Temple and Schur bounds for Fe₄Gd as a 5-site fragment of the triangular lattice

Sites 1, 3, 4, 5 are Fe³⁺ (s = 5/2); site 2 is Gd³⁺ (s = 7/2). H = Σ J Sᵢ·Sⱼ over 6 bonds (model values, cm⁻¹):
J = 50 on 1–3, 3–4, 3–5
J = 1 on 1–2, 2–3, 2–4
Bound E(S), the lowest energy of total spin S, and find the ground state's spin.

Bounds are rounded outwards (lower ones down, upper ones up), and the squared elements w and the terms of Schur's sum are rounded up. Errors and differences come from the printed numbers.

With S(…) summing spins, H is H₀ = 50 S(1,4,5)·S₃ + S(1,3,4,5)·S₂ plus V = −S₂·S₅. If S(1,5), S(1,4,5) and S(1,3,4,5) have spins a, b and c, H₀ has Kambe's levels ε = −25 b(b+1) + 24.5 c(c+1) + 0.5 S(S+1) − 226.625. Also −S₂·S₅ ≥ −(7/2)×(5/2) = −8.75.

By Weyl, a sector's nth level is at least its nth ε − 8.75; ρ is this bound for n = 2. Its first Kambe state has ⟨H⟩ = η ≥ E, where each bond of V adds J × projection factors × the dot product of the groups it joins. V's squared elements w to other states follow from 6j symbols, and only nonzero ones are listed. Temple gives E ≥ η − Σw/(ρ − η) if η < ρ. The Schur complement gives E ≥ L if L < ρ and Σ w/(ε − 8.75 − L) ≤ η − L.

S = 3/2, 90 multiplets: (a, b, c) = (5, 15/2, 5) at ε = −1083.5, (4, 13/2, 4) at −953.5, (5, 13/2, 4) at −953.5, (3, 11/2, 3) at −824.5, …
  η = −1083.5 − 1×(17/36)×(−21) = −12883/12, between −1073.583334 and −1073.583333, and ρ = −962.25.
  To (4, 13/2, 4) at −953.5: w = 3/2 = 1.5
  To (5, 13/2, 4) at −953.5: w = 1/2 = 0.5
  To (4, 13/2, 5) at −708.5: w < 1.1667
  To (5, 13/2, 5) at −708.5: w < 0.38889
  Temple: E ≥ −1073.583334 − 3.55559/111.333333 ≥ −1073.6153.
  Schur: L = −1073.6057 works, as 1.5/111.3557 + 0.5/111.3557 + 1.1667/356.3557 + 0.38889/356.3557 ≤ 0.013471 + 0.004491 + 0.003274 + 0.001092 = 0.022328 ≤ 0.022366.

S = 5/2, 120 multiplets: (a, b, c) = (5, 15/2, 5) at ε = −1081, (4, 13/2, 4) at −951, (5, 13/2, 4) at −951, (3, 11/2, 3) at −822, …
  η = −1081 − 1×(17/36)×(−37/2) = −77203/72, between −1072.26389 and −1072.26388, and ρ = −959.75.
  To (4, 13/2, 4) at −951: w < 3.741
  To (5, 13/2, 4) at −951: w < 1.247
  To (5, 15/2, 6) at −787: w < 0.5739
  To (4, 13/2, 5) at −706: w < 0.9055
  To (5, 13/2, 5) at −706: w < 0.3019
  To (4, 13/2, 6) at −412: w < 0.002631
  To (5, 13/2, 6) at −412: w < 0.0008769
  Temple: E ≥ −1072.26389 − 6.7728079/112.51388 ≥ −1072.3241.
  Schur: L = −1072.3137 works, as 3.741/112.5637 + 1.247/112.5637 + 0.5739/276.5637 + 0.9055/357.5637 + 0.3019/357.5637 + 0.002631/651.5637 + 0.0008769/651.5637 ≤ 0.03324 + 0.01108 + 0.00208 + 0.00254 + 0.00085 + 0.00001 + 0.00001 = 0.04981 ≤ 0.04981.

S = 7/2, 136 multiplets: (a, b, c) = (5, 15/2, 5) at ε = −1077.5, (4, 13/2, 4) at −947.5, (5, 13/2, 4) at −947.5, (3, 11/2, 3) at −818.5, …
  η = −1077.5 − 1×(17/36)×(−15) = −12845/12, between −1070.41667 and −1070.41666, and ρ = −956.25.
  To (4, 13/2, 4) at −947.5: w < 6.332
  To (5, 13/2, 4) at −947.5: w < 2.111
  To (5, 15/2, 6) at −783.5: w < 1.272
  To (4, 13/2, 5) at −702.5: w < 0.5953
  To (5, 13/2, 5) at −702.5: w < 0.1985
  To (4, 13/2, 6) at −408.5: w < 0.005828
  To (5, 13/2, 6) at −408.5: w < 0.001943
  Temple: E ≥ −1070.41667 − 10.516571/114.16666 ≥ −1070.5088.
  Schur: L = −1070.4974 works, as 6.332/114.2474 + 2.111/114.2474 + 1.272/278.2474 + 0.5953/359.2474 + 0.1985/359.2474 + 0.005828/653.2474 + 0.001943/653.2474 ≤ 0.05543 + 0.01848 + 0.00458 + 0.00166 + 0.00056 + 0.00001 + 0.00001 = 0.08073 ≤ 0.08073.

S = 9/2, 136 multiplets: (a, b, c) = (5, 15/2, 5) at ε = −1073, (4, 13/2, 4) at −943, (5, 13/2, 4) at −943, (3, 11/2, 3) at −814, …
  η = −1073 − 1×(17/36)×(−21/2) = −25633/24, between −1068.04167 and −1068.04166, and ρ = −951.75.
  To (4, 13/2, 4) at −943: w < 8.728
  To (5, 13/2, 4) at −943: w < 2.91
  To (5, 15/2, 6) at −779: w < 1.987
  To (4, 13/2, 5) at −698: w < 0.2917
  To (5, 13/2, 5) at −698: w < 0.09723
  To (4, 13/2, 6) at −404: w < 0.009106
  To (5, 13/2, 6) at −404: w < 0.003036
  Temple: E ≥ −1068.04167 − 14.026072/116.29166 ≥ −1068.1623.
  Schur: L = −1068.1499 works, as 8.728/116.3999 + 2.91/116.3999 + 1.987/280.3999 + 0.2917/361.3999 + 0.09723/361.3999 + 0.009106/655.3999 + 0.003036/655.3999 ≤ 0.07499 + 0.02501 + 0.00709 + 0.00081 + 0.00027 + 0.00002 + 0.00001 = 0.1082 ≤ 0.10823.

Diagonalization certifies −1073.6033252 ≤ E(3/2) ≤ −1073.6033251. Errors from that upper end, relative to η − E ≈ −1073.583333 + 1073.6033251 = 0.0199921, with Schur and Ritz keeping the lowest Kambe states exactly:
  Weyl: ≥ −1092.25 (93270%)
  Temple: ≥ −1073.6153 (60%)
  1 state: ≥ −1073.6057 (12%), ≤ −1073.583333 (100%)
  3 states: ≥ −1073.60352 (0.97%), ≤ −1073.5990 (22%)
  6 states: ≥ −1073.60351 (0.92%), ≤ −1073.5991 (21%)
  12 states: ≥ −1073.6033252 (<0.01%), ≤ −1073.6033234 (<0.01%)
Second-order perturbation theory, −1073.583333 − 1.5/130 − 0.5/130 − 1.1667/375 − 0.38889/375 ≈ −1073.60287, is too high by 2.3% of η − E.

For other spins Weyl gives E(11/2) ≥ −1076.25 from (5, 15/2, 5), E(13/2) ≥ −1069.75 from (5, 15/2, 5), E(15/2) ≥ −1062.25 from (5, 15/2, 5), and no less for the rest. Schur improves that to E(11/2) ≥ −1065.2629. So S = 3/2 is lowest, by between −1072.3137 + 1073.6033251 = 1.2896251 and −1072.26388 + 1073.6033252 = 1.3394452 cm⁻¹.